Enclosing the natural occupation numbers of 5-hydroxyindole

5-Hydroxyindole, C₈H₇NO, has the SMILES Oc1ccc2[nH]ccc2c1, whose order numbers its heavy atoms. It is held planar, with these (y, z) in Å: O1 (0.64, −3.27), C2 (0.25, −1.95), C3 (−1.15, −1.72), C4 (−1.65, −0.42), C5 (−0.73, 0.63), N6 (−0.94, 2.00), C7 (0.29, 2.64), C8 (1.29, 1.71), C9 (0.67, 0.42), C10 (1.16, −0.91), H on O1 (1.61, −3.31). The other hydrogens lie on the outer bisectors, with C–H = 1.09 Å and N–H = 1.01 Å. Ĥ is the Coulomb Hamiltonian of 8 of its 12 valence π electrons (62 electrons in all are frozen) in 8 orbitals: π₃² π₄² π₅² π₆² of Hartree–Fock (RHF) in 6-31G, and the 4 virtual π combinations closest to the STO-3G space. Its rounded integrals define a finite-basis problem, not the continuum one. Energies are in mEh, with totals counted from E(RHF) = −436.152 Eh. The Fock levels are π₃ −443 (20% on O1), π₄ −388 (26% on C8), π₅ −288 (24% on C10), π₆ −285 (24% on C3), π₇ 200 (22% on C4), π₈ 259 (33% on C2), π₉ 333 (33% on C8) and π₁₀ 472 (21% on C9). Percentages are uncertified weights of orbitals on atoms and, below, of vectors in excitations i → a of the RHF determinant (only the largest are listed).

ψ is the lowest of 1764 ¹A′ states (in Cs), and n₁ ≥ … ≥ n₈ are the eigenvalues of its spin-summed one-electron density matrix. Given sharp floors L under its energy and β under the next level, bound them from the energies E and occupations of trial states φ: Ritz vectors in the Hartree–Fock determinant's Krylov spaces. Bounds are rounded outwards. Widths are taken from the printed bounds; other table entries, intermediate steps and diagnostics use unrounded values.

As an exception, sums of occupations come from their rounded bounds. The margin (±) from Weyl's inequality is rounded up.

The second ¹A′ level (28% π₅ → π₇), rounded down, is β = 163. A verified Cholesky factorization of Ĥ − β plus a rank-one term proves that only ψ lies below it (this step needs the whole matrix, and is not timed below). A converged Temple bound gives L ≈ −73.414. By Eckart, the angle between φ and ψ has sin²θ ≤ (E − L)/(β − L). Half of any orbital's occupation is a probability, sin²α, and no measurement separates two states by more than their angle, so α moves by at most θ. By min–max this holds for each n_k.

Krylov 4 lies 0.54519 above L, so θ ≤ arcsin √(0.54519/236.414) ≈ 0.04805. Its n₅ = 0.0745 has α = 0.1942, so ψ's lies between 2 sin²(0.1942 − θ) and 2 sin²(0.1942 + θ), in [0.042, 0.116]. Its n₄ = 1.9285 has α = 1.3805, so ψ's lies between 2 sin²(1.3805 − θ) and 2 sin²(1.3805 + θ), in [1.888, 1.960]. Weyl's inequality with the trace distance gives only n₅ = 0.0745 ± 0.0961, which does not even prove it positive. The last column divides by the uncertified true n₅ = 0.0794.
φ | dimension | ms to find φ | E − L | θ ≤ | true θ (uncertified) | n₄ of φ | of ψ | n₅ of φ | of ψ | width/n₅
RHF | 1 | <0.1 | 73.4 | 0.592 | 0.32 | 2 | [1.378, 2] | 0 | [0, 0.622] | 7.8
Krylov 2 | 2 | 6 | 10.3 | 0.211 | 0.12 | 1.9584 | [1.757, 2] | 0.0411 | [0, 0.241] | 3.0
Krylov 4 | 4 | 11 | 0.545 | 0.0481 | 0.028 | 1.9285 | [1.888, 1.960] | 0.0745 | [0.042, 0.116] | 0.93
Krylov 6 | 6 | 17 | 0.0404 | 0.0131 | 0.0086 | 1.9238 | [1.913, 1.934] | 0.0790 | [0.069, 0.090] | 0.26
Krylov 8 | 8 | 21 | 0.00519 | 0.00469 | 0.0033 | 1.9232 | [1.9195, 1.9268] | 0.0793 | [0.0757, 0.0831] | 0.093
Krylov 12 | 12 | 32 | 3.92×10⁻⁵ | 0.000408 | 0.00026 | 1.9231 | [1.92280, 1.92344] | 0.0794 | [0.07911, 0.07976] | 0.0082

With Krylov 12's θ ≤ 0.000408:
occupation | φ's natural orbital | in φ | α | in ψ
n₁ | 87% π₃ | 1.97869 | 1.46739 | [1.97852, 1.97886]
n₂ | 71% π₄ | 1.95811 | 1.42557 | [1.95787, 1.95835]
n₃ | 53% π₆ | 1.93971 | 1.39629 | [1.93942, 1.93999]
n₄ | 45% π₆ | 1.92312 | 1.37346 | [1.92280, 1.92344]
n₅ | 99% π₇ | 0.07943 | 0.20063 | [0.07911, 0.07976]
n₆ | 99% π₈ | 0.05656 | 0.16896 | [0.05628, 0.05683]
n₇ | 99% π₉ | 0.04308 | 0.14730 | [0.04284, 0.04332]
n₈ | 100% π₁₀ | 0.02130 | 0.10337 | [0.02112, 0.02147]

The weak occupations, from n₅ on, add up to [0.1993, 0.2014], while 8 less the others gives [0.1993, 0.2014]. Between 0.02 and 1.98, a common rule for choosing active orbitals, lie n₁ to n₈, and provably no others. Lowering L by 0.1 would widen n₅ to [0.064, 0.097], by 1 to [0.036, 0.138] and by 10 to [0, 0.309].